Onsager's bound for 38 ions in an anisotropic harmonic trap

38 classical point ions move in three dimensions, each of charge q = 1. A pair at distance r has the energy qq′/r, and the trap gives each particle (x² + y² + 16z²)/2. Enclose the lowest energy E₀.

Bounds are rounded outwards (lower ones down, upper ones up), and the balanced spring constants down. Gaps come from the printed bounds.

Onsager's idea is to smear each charge over a ball of radius a. By Newton's theorem that can only lower the repulsions, and it adds the self-energy 3q²/(5a). The result is a charged fluid, whose energy is convex in its density, so it can't lie below the fluid's equilibrium.

The fluid. A uniform ellipsoid with charge Q = 38 cancels the trap if its semi-axes have the product 3Q/18 = 19/3 and its depolarizing factors are 1/18, 1/18 and 8/9. The semi-axes X, Y, Z = 4.33411, 4.33411, 0.33716 balance spring constants of 0.99999, 0.99999, 15.99985, just below the true ones, which keeps the bound valid. Its energy is 0.9Q² R_F(X², Y², Z²) = 1299.6 × 0.345507 ≈ 449.02, with Carlson's elliptic integral.

Smearing also raises a particle's trap energy by (9/5)qa². The two costs are least at a³ = (1/6)q, when the ball has the fluid's density, and then total 0.9q²/a. So a = 0.5503, and with the unrounded a each particle costs 1.63541. Subtracting 62.15 gives E₀ ≥ 386.87.

The best of 300 numerical descents gives 386.87 ≤ E₀ ≤ 393.01. Smearing adds 2.302 to each of its second moments Σqx², which the table compares with the fluid's.
axis | fluid's edge | farthest particle | fluid's moment | crystal's | smeared crystal's
x | 4.33 | 3.30 | 142.8 | 131.0 | 133.3
y | 4.33 | 3.33 | 142.8 | 131.0 | 133.3
z | 0.34 | 0.00 | 0.8639 | 0 | 2.302

Overlapping balls account for under 0.1% of the gap (uncertified, from unrounded values): 20 pairs within 1.10, the closest at 0.99. The rest is the smeared crystal's energy above the fluid's. Relative to the correlation energy, 56.01, by which the crystal undercuts the 449.02 of the fluid, the gap is 11%. Other shapes, each at its best size, do no better:
smearing | lower bound | gap
hollow spheres | 383.77 | 16%
Gaussian clouds | 384.76 | 15%

By the virial theorem the trap holds a third of E₀, so in any ground state its energy is between 128.95 and 131.01.